Counting the bound states of the well r/(1 + r)⁷

In the continuum in three dimensions, H = −∇² + V(r) (ħ = 1, mass ½), with V(r) = −6000r/(1 + r)⁷. For E = 0, −60 and −150, limit the number N(ℓ) of levels below E with angular momentum ℓ, and the total Σ(2ℓ + 1)N(ℓ).

Limits and their constants are rounded outwards to the digits shown (lower ones down, upper ones up), before being turned into whole counts. The tables' limits and the percentages come from the printed numbers.

In t = ln r, N(ℓ) counts the levels of −d²/dt² − q below −λ², where λ = ℓ + ½ and q = r²(E − V). At E = 0, q = 6000r³/(1 + r)⁷, which peaks at r ≈ 0.75. As q ≤ 50.36 ≤ 7.5², only ℓ ≤ 6 can count (Hardy). Each nodal interval needs its own share of ∫q₊^p dt, where q₊ = max(q, 0) (Bargmann for p = 1, otherwise Glaser–Martin–Grosse–Thirring):
∫q₊ dt = 100, times 1/2, gives N ≤ 50.00/λ
∫q₊² dt = 500000/143 ≈ 3496.5, times 3/16, gives N ≤ 655.6/λ³
∫q₊⁴ dt ≈ 6212700, times 945/8192, gives N ≤ 716700/λ⁷
Solvable wells in t, with y ∝ r^b, give both limits. Pöschl and Teller's c + Ay/(1 + y)² has ⌈(√(A + b²/4) − 2√(λ² − c))/b − ½⌉ levels. A negative count means none. Interval arithmetic proves:
(a) Aimed at ℓ = 4, y = (r/0.75)^(3/2) allows q ≥ −22.4 + 288y/(1 + y)², so N ≥ ⌈10.824 − 4√(λ² + 22.4)/3⌉.
(b) Aimed at ℓ = 0, y = (r/0.69)² allows q ≥ −0.96 + 196y/(1 + y)², so N ≥ ⌈6.517 − √(λ² + 0.96)⌉.
(c) Aimed at ℓ = 0, y = (r/0.75)² allows q ≤ 220y/(1 + y)², so N ≤ ⌈6.934 − λ⌉.
The table has the three integral limits that depend on λ, which are to be rounded down, and the lettered ones, which are to be rounded up. Then come the range that all the limits prove, and the true N from a validated node count.
ℓ | p=1 | p=2 | p=4 | (a) | (b) | (c) | proved | N
0 | 100 | 5250 | 91800000 | 4.47 | 5.41 | 6.44 | 6–7 | 6
1 | 33.4 | 195 | 42000 | 4.20 | 4.72 | 5.44 | 5–6 | 5
2 | 20.0 | 41.96 | 1180 | 3.68 | 3.83 | 4.44 | 4–5 | 5
3 | 14.3 | 15.3 | 112 | 2.97 | 2.88 | 3.44 | 3–4 | 4
4 | 11.2 | 7.20 | 19.2 | 2.11 | 1.91 | 2.44 | 3 | 3
5 | 9.10 | 3.95 | 4.71 | 1.14 | 0.93 | 1.44 | 2 | 2
6 | 7.70 | 2.39 | 1.47 | 0.10 | −0.06 | 0.44 | 1 | 1
The total, 136, is bracketed by 6 + 15 + 20 + 21 + 27 + 22 + 13 = 124 and 7 + 18 + 25 + 28 + 27 + 22 + 13 = 140. For ℓ ≤ 6, Bargmann alone allows 686, and all the integrals 506. Numerically, as λ rises from ½, N drops at λ ≈ 1.49336, 2.63805, 3.70406, 4.71854, 5.69557 and 6.64367. These have Σλ ≈ 24.89325 and Σλ³ ≈ 655.5680, which are 50% and 99.995% of their Lieb–Thirring limits, 50.00 and 655.6.

At E = −60, q = 6000r³/(1 + r)⁷ − 60r², which peaks at r ≈ 0.50 and vanishes at 0.0108 and 0.903. As q ≤ 28.9 ≤ 5.5², only ℓ ≤ 4 can count. The integrals are about 36.272, 750.13 and 447560, so N ≤ 18.14/λ, 140.7/λ³ and 51630/λ⁷.
Morse's c + A(2y − y²) has ⌈(√A − √(λ² − c))/|b| − ½⌉ levels.
(a) Aimed at ℓ = 3, y = r/0.5 allows q ≥ −22.44 + 51(2y − y²), so N ≥ ⌈6.641 − √(λ² + 22.44)⌉.
(b) Aimed at ℓ = 0, y = (r/0.53)^(5/4) allows q ≥ −5.28 + 31(2y − y²), so N ≥ ⌈3.954 − 4√(λ² + 5.28)/5⌉.
(c) Aimed at ℓ = 3, y = (r/0.46)³ allows q ≤ 3.56 + 108y/(1 + y)², so N ≤ ⌈3.000 − 2√(λ² − 3.56)/3⌉ for λ² > 3.56.
(d) Aimed at ℓ = 0, y = (r/0.4)³ allows q ≤ 0.15 + 160y/(1 + y)², so N ≤ ⌈3.746 − 2√(λ² − 0.15)/3⌉.
ℓ | p=1 | p=2 | p=4 | (a) | (b) | (c) | (d) | proved | N
0 | 36.3 | 1130 | 6610000 | 1.87 | 2.07 | none | 3.54 | 3–4 | 3
1 | 12.1 | 41.7 | 3030 | 1.67 | 1.75 | none | 2.78 | 2–3 | 2
2 | 7.26 | 9.01 | 84.6 | 1.28 | 1.23 | 1.91 | 2.10 | 2 | 2
3 | 5.19 | 3.29 | 8.03 | 0.75 | 0.60 | 1.04 | 1.43 | 1–2 | 1
4 | 4.04 | 1.55 | 1.39 | 0.10 | −0.09 | 0.28 | 0.76 | 1 | 1
The total, 35, is bracketed by 3 + 6 + 10 + 7 + 9 = 35 and 4 + 9 + 10 + 14 + 9 = 46.

At E = −150, q = 6000r³/(1 + r)⁷ − 150r², which peaks at r ≈ 0.35 and vanishes at 0.0309 and 0.559. As q ≤ 13.11 ≤ 4.5², only ℓ ≤ 3 can count. The integrals are about 13.613, 127.02 and 15495, so N ≤ 6.807/λ, 23.82/λ³ and 1788/λ⁷.
(a) Aimed at ℓ = 2, y = (r/0.35)^(5/4) allows q ≥ −9.13 + 22(2y − y²), so N ≥ ⌈3.252 − 4√(λ² + 9.13)/5⌉.
(b) Aimed at ℓ = 0, y = (r/0.37)² allows q ≥ −0.37 + 13(2y − y²), so N ≥ ⌈1.302 − √(λ² + 0.37)/2⌉.
(c) Aimed at ℓ = 2, y = (r/0.33)⁴ allows q ≤ 2.95 + 44y/(1 + y)², so N ≤ ⌈1.233 − √(λ² − 2.95)/2⌉ for λ² > 2.95.
(d) Aimed at ℓ = 0, y = (r/0.32)³ allows q ≤ 56y/(1 + y)², so N ≤ ⌈2.045 − 2λ/3⌉.
ℓ | p=1 | p=2 | p=4 | (a) | (b) | (c) | (d) | proved | N
0 | 13.7 | 191 | 229000 | 0.80 | 0.90 | none | 1.72 | 1–2 | 2
1 | 4.54 | 7.06 | 105 | 0.55 | 0.49 | none | 1.05 | 1–2 | 1
2 | 2.73 | 1.53 | 2.93 | 0.11 | 0.01 | 0.33 | 0.38 | 1 | 1
3 | 1.95 | 0.56 | 0.28 | −0.45 | −0.48 | −0.29 | −0.28 | 0 | 0
The total, 10, is bracketed by 1 + 3 + 5 = 9 and 2 + 6 + 5 = 13.